Testing a 2-RDM bound against second-order perturbation theory: one C–C π bond and one C–Cl σ bond of cis-dichloroethylene with its C3–Cl4 bond stretched to 2.40 Å

cis-dichloroethylene (C₂H₂Cl₂, SMILES Cl/C=C\Cl, with its heavy atoms numbered from the left), with its C3–Cl4 bond stretched from 1.71 to 2.40 Å. Bond lengths in Å: C2–C3 1.33. We keep 4 electrons in 4 localized RHF/6-31G orbitals, and freeze the other 44. Filled in the mean field: 1 = σ(C3–Cl4), 2 = π(C2–C3). Empty: 3 = π*(C2–C3), 4 = σ*(C3–Cl4).

H = Σ h_pq E_pq + ½ Σ (pq|rs)(E_pq E_rs − δ_qr E_ps), where E_pq = a_p†a_q + b_p†b_q, and a and b annihilate up and down electrons. Our bounds are for this finite model, defined by these rounded integrals, with h_pq = h_qp, (pq|rs) = (qp|rs) = (rs|pq) and all others zero. All energies are in millihartree.
h11 = −1494, h22 = −1484, h33 = −1181, h44 = −1332, h14 = −180, h23 = 120
(11|11) = 448, (11|22) = 276, (11|33) = 279, (11|44) = 424, (22|22) = 464, (22|33) = 468, (22|44) = 362, (33|33) = 491, (33|44) = 371, (44|44) = 497
(12|12) = 8, (13|13) = 9, (14|14) = 136, (23|23) = 143, (24|24) = 13, (34|34) = 16
(11|14) = −17, (11|23) = −62, (22|14) = 103, (22|23) = −3, (33|14) = 107, (33|23) = 8, (44|14) = 77, (44|23) = −95
(12|13) = −7, (12|24) = 9, (12|34) = −10, (13|24) = −9, (13|34) = 11, (14|23) = −41, (24|34) = −13

To see why a bound on the energy E of the lowest singlet is loose, we weaken the correlation. Let F = Σ ε_p n_p, where ε is the diagonal of the Fock matrix, and replace H by F + λ(H − F). Does the bound get the energy right to second order in λ, and which conditions make it do so? The variational 2-RDM (two-electron reduced density matrix) lower bound, or bootstrap, is a semidefinite program. Its unknowns are the one- and two-body moments (expectation values), and it minimizes ⟨H⟩ under conditions that the true state meets. The moments that it finds, the minimizer, need not be those of any state. They can be taken real, and averaged over spin rotations and the changes of orbitals' signs that leave H unchanged. We start with the sum rules ⟨N⟩ = 4, ⟨E_pq N⟩ = 4⟨E_pq⟩ and ⟨S²⟩ = 0, and with ⟨O†O⟩ ≥ 0 for every O that removes two electrons (the P condition), adds two (Q) or moves one (G). At each step we try further conditions, shortlist them by their results, and from that list keep the cheapest that gains at least half as much as the best, as λ → 0 when we aim at weak coupling and otherwise at λ = 1.

For orbital 1, say, α1 = a1†a1, β1 = b1†b1, α1′ = 1 − α1, n1 = E11, m1 = 2 − n1, S1 is its spin, and z1, s1 and d1 project on zero, single and double occupation. A configuration lists the number of electrons in each orbital. The upper bound comes from a trial state, here the lowest singlet eigenvector, at −4016.814. Its main configurations, with their weights rounded down, are 2200 91.5%, 2020 3.9%, 0202 3.4%, 1111 0.51%, 1201 0.32%, 0022 0.16%. Numbers are computed in floating point unless they are called proved. Proved bounds are rounded outwards. Unproved energies and gains can be off by 1 in their last digit, as we round them so that they add up. Working uses the printed numbers, an expectation value given without working uses the unrounded moments, and a 0 may be a small number rounded.

The ε_p = h_pp + Σ_i [2(pp|ii) − (pi|pi)], summed over filled i, are −502, −476, 161 and 91. The mean-field determinant has ⟨H⟩ = −3956.
Second-order perturbation theory lowers the energy by λ² times the sum over excitations of a squared matrix element divided by the rise in F. That is 143²/1274 ≈ 16.05 for 22→33, 136²/1186 ≈ 15.60 for 11→44, 4(9² − (−9)·(−41) + 41²)/1230 ≈ 4.53 for 12→34, 13²/1134 ≈ 0.15 for 22→44 and 9²/1326 ≈ 0.06 for 11→33, which add up to 36.39.

At λ = 1, ½ and ¼, the lowest singlet's energy less the determinant's, divided by λ², is −60.814, −45.178 and −40.237. The gaps that P, Q and G leave, divided by λ², are 2.094, 1.184 and 0.925. Their limit as λ → 0 comes from another semidefinite program, for the first- and second-order changes in the moments, and is 0.753. It isn't zero, so P, Q and G get even the second-order energy wrong.

Step 1. We aim at weak coupling, and look at λ = ¼, with the lowest eigenvector there as the trial state. We show a few of the moments, rounded, in units of 10⁻⁶. We mostly pick ones that differ a lot from the trial state's, or that a test below depends on.
moment | meaning | trial state | minimizer
z2 | π(C2–C3) empty | 1017 | 1070
m1m2 | holes in σ(C3–Cl4) times holes in π(C2–C3) | 246 | 590
n3n4 | electrons in π*(C2–C3) times electrons in σ*(C3–Cl4) | 246 | 590
S2·S4 | spin correlation of π(C2–C3) and σ*(C3–Cl4) | 44 | 48
E32² | a pair from π(C2–C3) to π*(C2–C3) | −63432 | −64643
E41² | a pair from σ(C3–Cl4) to σ*(C3–Cl4) | −63298 | −64581
E21E43 | electrons from σ(C3–Cl4) to π(C2–C3) and from π*(C2–C3) to σ*(C3–Cl4) | 1393 | 1762
Against the trial state, the minimizer changes the terms of H that move no electrons by +0.062. Among the others, it saves most on moving a pair from σ(C3–Cl4) to σ*(C3–Cl4) (−0.044), then a pair from π(C2–C3) to π*(C2–C3) (−0.043).
With K = n3 + n4 electrons excited, ⟨K(K − 1)⟩/⟨K⟩ would be 1 for double excitations alone. It is 1.00 in the trial state and 1.17 in the minimizer, whose excitations come in larger bunches.

To leading order, a double excitation's probability is the square of its amplitude, the moment that moves two electrons from given filled to given empty spin orbitals. So the sum of those squares, divided by half the number of excited electrons, should be at most 1 to that order. It is 0.997 in the trial state and 1.028 in the minimizer, which gets more amplitude than it pays for in excited electrons.

To find the numbered tests, we scan thousands of simple inequalities at the minimizer, and pick a few that it breaks, favouring short ones with a large estimated gain.

Erdahl's T2 condition is ⟨O†O + OO†⟩ ≥ 0 for any sum O of products of a creator followed by two annihilators. The three-body terms cancel.
(1) This tests the amplitude for moving two electrons from σ(C3–Cl4) and π*(C2–C3) to π(C2–C3) and σ*(C3–Cl4) with the T2 operators u = b2†a2a3, v = b2†a1a4 and w = b1†a2a4, writing (u,v) for ⟨u†v + vu†⟩.
(u,u) = ⟨α2β2′α3 + α2′β2α3′⟩ = ⟨α2′ − α2′β2′ − α2′α3 + β2′α3⟩ = 1161 − 1070 − 1161 + 1064 = −6, which is already impossible
(v,v) = ⟨α1β2′α4 + α1′β2α4′⟩ = ⟨α1′ − α1′β2′ − α1′α4 + β2′α4⟩ = 1161 − 161 − 1161 + 167 = 6
(w,w) = ⟨β1′α2α4 + β1α2′α4′⟩ = ⟨α2′ − β1′α2′ + β1′α4 − α2′α4⟩ = 1161 − 161 + 1062 − 135 = 1927
(u,v) = ⟨a1†a4†a3a2⟩ = 0
(u,w) = ⟨−a4†b2†b1a3⟩ = −275
(v,w) = ⟨−a2†b2†b1a1⟩ = −267
For O = 5u + 3v + w, (O,O) = 25(−6) + 9(6) + 1927 + 30(0) + 10(−275) + 6(−267) = −2521, which is impossible. The trial state gives 338.

(2) W = 5 S2·S3 − 3 S2·S4 vanishes unless π(C2–C3) has an unpaired electron. If only orbital 3 has one too, W ≥ −15/4, and if only 4 has, W ≥ −¾. If both have, W is ½ in the quartet and −4 or 3 in the doublets. So W ≥ −4 s2.
⟨4 s2 + 5 S2·S3 − 3 S2·S4⟩ = 4(182) + 5(−145) − 3(48) = −141, which is impossible. The trial state gives 9.9.

T1 is like T2, but for products of three annihilators. T2′ extends T2 by letting each of its two squares add its own single annihilators, on any of the same orbitals, to O. Braces limit O to some orbitals. Three sets in braces give the orbitals for each of O's three factors. Doublet or quartet limits O to that spin. We can ask that a few orbitals have a positive reduced density matrix, with only the electron numbers and spins that the other orbitals can complete. Its higher moments are new unknowns, shared with any other condition on those orbitals.
A condition's cost is its number of Lagrange multipliers: one for an equation or inequality, and r(r + 1)/2 for each spin block with r rows, which makes 424 for P, Q and G.
Several candidates are chosen in advance, with each factor on all the filled or all the empty orbitals. They include two blocks of T2′ that we already expect, together, to get the second order right. To search for good orbitals for another condition, we estimate the gains of many choices at the λ that we look at, solve with up to three of the most promising, and list the best at that λ. Other candidates may just take the orbitals of a numbered test. In all we solve with 19 conditions, and list 13.
condition | cost | gap/λ² at 1 | at ½ | at ¼ | as λ → 0
(2) alone | 1 | 2.094 | 1.122 | 0.880 | 0.724
(1) with any coefficients | 6 | 1.061 | 0.193 | 0.042 | 0.014
T1 on {2,3,4} | 37 | 1.842 | 0.814 | 0.581 | 0.446
T1 on {1,2}{1,2}{3,4} | 39 | 0.919 | 0.167 | 0.035 | 0.002
T2 on {3,4}†{1,2}{1,2} | 39 | 2.094 | 1.184 | 0.925 | 0.753
density matrix of {1,2,3} | 78 | 1.338 | 0.338 | 0.201 | 0.154
T2′ on {1,2}†{3,4}{3,4} | 139 | 1.262 | 0.406 | 0.163 | 0.015
T2′ on {3,4}†{1,2}{1,2} | 139 | 1.330 | 0.405 | 0.166 | 0.005
T2′ on {3,4}†{4}{1,2} | 146 | 1.428 | 0.548 | 0.405 | 0.353
density matrices of {1,2,3} and {2,3,4} | 156 | 1.276 | 0.333 | 0.195 | 0.151
T2 on {1,2}†{1,2}{3,4} | 172 | 0.919 | 0.167 | 0.035 | 0.002
doublet T1 | 210 | 0.304 | 0.055 | 0.011 | 0.000
T2′ on {1,2}†{3,4}{3,4} plus T2′ on {3,4}†{1,2}{1,2} | 278 | 1.233 | 0.404 | 0.163 | 0.000
The cheapest that gets the second order right, to these digits, is doublet T1. We keep (1) with any coefficients.

Step 2. We aim at full strength, and look at λ = 1. The unit is now 10⁻⁴.
moment | meaning | trial state | minimizer
d3 | π*(C2–C3) doubly occupied | 411 | 420
m2n4 | holes in π(C2–C3) times electrons in σ*(C3–Cl4) | 130 | 211
S1·S3 | spin correlation of σ(C3–Cl4) and π*(C2–C3) | 10 | 26
E21E43 | electrons from σ(C3–Cl4) to π(C2–C3) and from π*(C2–C3) to σ*(C3–Cl4) | 520 | 641
E41E32 | electrons from σ(C3–Cl4) to σ*(C3–Cl4) and from π(C2–C3) to π*(C2–C3) | 1010 | 1231
Against the trial state, the minimizer changes the terms of H that move no electrons by +2.09. Among the others, it saves most on moving two electrons from σ(C3–Cl4) and π(C2–C3) to π*(C2–C3) and σ*(C3–Cl4) (−1.96), then an electron from π(C2–C3) to π*(C2–C3) (−0.62).

(3) The spin of σ(C3–Cl4) can couple to π*(C2–C3) only while that holds one electron, and S1·S3 is −¾ in a singlet and ¼ in a triplet. So S1·S3 ≤ ¼ s3.
⟨¼ s3 − S1·S3⟩ = ¼(57) − 26 = −11.75, which is impossible. The trial state gives 4.3. Mixing in 11.75/16.05 ≈ 73% of the trial state would repair it, so alone it can close at most that much of the gap.

(4) This tests the amplitude for moving two electrons from σ(C3–Cl4) and π*(C2–C3) to π(C2–C3) and σ*(C3–Cl4) with the T2 operators u = b1†a1a4 and v = b2†a1a3.
(u,u) = ⟨α1β1′α4 + α1′β1α4′⟩ = ⟨α1′ − α1′β1′ − α1′α4 + β1′α4⟩ = 404 − 367 − 402 + 374 = 9
(v,v) = ⟨α1β2′α3 + α1′β2α3′⟩ = ⟨α1′ − α1′β2′ − α1′α3 + β2′α3⟩ = 404 − 54 − 29 + 430 = 751
(u,v) = ⟨−a4†b2†b1a3⟩ = −136
For O = 7u + v, (O,O) = 49(9) + 751 + 14(−136) = −712, which is impossible. The trial state gives 19.9.

We solve with 10 conditions, and list 8.
condition | cost | gap/λ² at 1 | at ½ | at ¼ | as λ → 0
(3) alone | 1 | 1.017 | 0.192 | 0.042 | 0.014
(4) with any coefficients | 3 | 0.928 | 0.170 | 0.036 | 0.007
T1 on {1,2}{1,2}{3,4} | 39 | 0.919 | 0.167 | 0.035 | 0.002
density matrix of {2,3,4} | 78 | 0.766 | 0.141 | 0.028 | 0.003
T2′ on {1,2}†{3,4}{3,4} | 139 | 0.894 | 0.176 | 0.038 | 0.001
T2 on {1,2}†{1,2}{3,4} | 172 | 0.919 | 0.167 | 0.035 | 0.002
doublet T1 | 210 | 0.304 | 0.055 | 0.011 | 0.000
density matrices of {1,2,4}, {1,3,4} and {2,3,4} | 234 | 0.715 | 0.121 | 0.024 | 0.000
The cheapest that gets the second order right, to these digits, is doublet T1. We keep doublet T1.

Step 3. We aim at full strength, and look at λ = 1.
moment | meaning | trial state | minimizer
m1m2 | holes in σ(C3–Cl4) times holes in π(C2–C3) | 125 | 85
m2n4 | holes in π(C2–C3) times electrons in σ*(C3–Cl4) | 130 | 89
n3n4 | electrons in π*(C2–C3) times electrons in σ*(C3–Cl4) | 125 | 85
E41² | a pair from σ(C3–Cl4) to σ*(C3–Cl4) | −3701 | −3726
E41E32 | electrons from σ(C3–Cl4) to σ*(C3–Cl4) and from π(C2–C3) to π*(C2–C3) | 1010 | 1075
Against the trial state, the minimizer changes the terms of H that move no electrons by +0.70. Among the others, it saves most on moving two electrons from σ(C3–Cl4) and π(C2–C3) to π*(C2–C3) and σ*(C3–Cl4) (−0.49), then a pair from σ(C3–Cl4) to σ*(C3–Cl4) (−0.34), then an electron from π(C2–C3) to π*(C2–C3) (−0.23).

We solve with 10 conditions, and list 6.
condition | cost | gap/λ² at 1 | at ½ | at ¼ | as λ → 0
density matrix of {1,2,3} | 78 | 0.236 | 0.046 | 0.010 | 0.000
T2′ on {3,4}†{1,2}{1,2} | 139 | 0.304 | 0.055 | 0.011 | 0.000
T2′ on {1,2}†{3,4}{3,4} | 139 | 0.304 | 0.055 | 0.011 | 0.000
T2 on {3,4}†{1,2}{3,4} | 172 | 0.304 | 0.055 | 0.011 | 0.000
all of T1 | 220 | 0.304 | 0.055 | 0.011 | 0.000
T2′ on {1,2,3} | 606 | 0.304 | 0.055 | 0.011 | 0.000
We keep the density matrix of {1,2,3}.

Step 4. We aim at full strength, and look at λ = 1. The unit is now 10⁻⁵.
moment | meaning | trial state | minimizer
m1m2 | holes in σ(C3–Cl4) times holes in π(C2–C3) | 1248 | 1062
m2n4 | holes in π(C2–C3) times electrons in σ*(C3–Cl4) | 1302 | 1108
n3n4 | electrons in π*(C2–C3) times electrons in σ*(C3–Cl4) | 1248 | 1062
E32 | an electron from π(C2–C3) to π*(C2–C3) | 2310 | 2385
E41E32 | electrons from σ(C3–Cl4) to σ*(C3–Cl4) and from π(C2–C3) to π*(C2–C3) | 10100 | 10779
Against the trial state, the minimizer changes the terms of H that move no electrons by +0.505. Among the others, it saves most on moving two electrons from σ(C3–Cl4) and π(C2–C3) to π*(C2–C3) and σ*(C3–Cl4) (−0.544), then an electron from π(C2–C3) to π*(C2–C3) (−0.217), then a pair from σ(C3–Cl4) to σ*(C3–Cl4) (−0.195).

We solve with 9 conditions, and list 6.
condition | cost | gap/λ² at 1 | at ½ | at ¼ | as λ → 0
T1 on {1,2}{3,4}{3,4} | 39 | 0.236 | 0.046 | 0.010 | 0.000
T1 on {1,2}{1,2}{3,4} | 39 | 0.236 | 0.046 | 0.010 | 0.000
density matrix of {1,3,4} | 78 | 0.191 | 0.040 | 0.009 | 0.000
T2 on {3,4}†{1,2}{3,4} | 172 | 0.236 | 0.046 | 0.010 | 0.000
all of T1 | 220 | 0.236 | 0.046 | 0.010 | 0.000
T2 on {2,3,4}†{1,4}{1,2,3,4} | 786 | 0.207 | 0.043 | 0.009 | 0.000
We keep the density matrix of {1,3,4}.

At λ = 1 the gap is now 0.191, and the error in the second-order energy has gone from 0.753 to 0.000. Leaving out each addition in turn would lose 0.000, 0.523, 0.063 and 0.045 at λ = 1. For comparison, P, Q and G would leave 0.304 with all of T1 at a cost of 220, or 0.091 with all of T2′ at a cost of 2928.

For the conditions that we kept, the Lagrange multipliers write H as a constant plus terms with nonnegative expectation values (a sum-of-squares certificate, too long to print). Rounding them and the trial state, checking in exact arithmetic and rounding the result outwards proves −4017.006 ≤ E ≤ −4016.814.
Evaluating the certificate in the trial state shows where the remaining gap is, rounded so as to add up: 0.145 in G, 0.005 in doublet T1, 0.023 in the density matrix of {1,2,3} and 0.018 in the density matrix of {1,3,4}. The other conditions have under 0.001 each.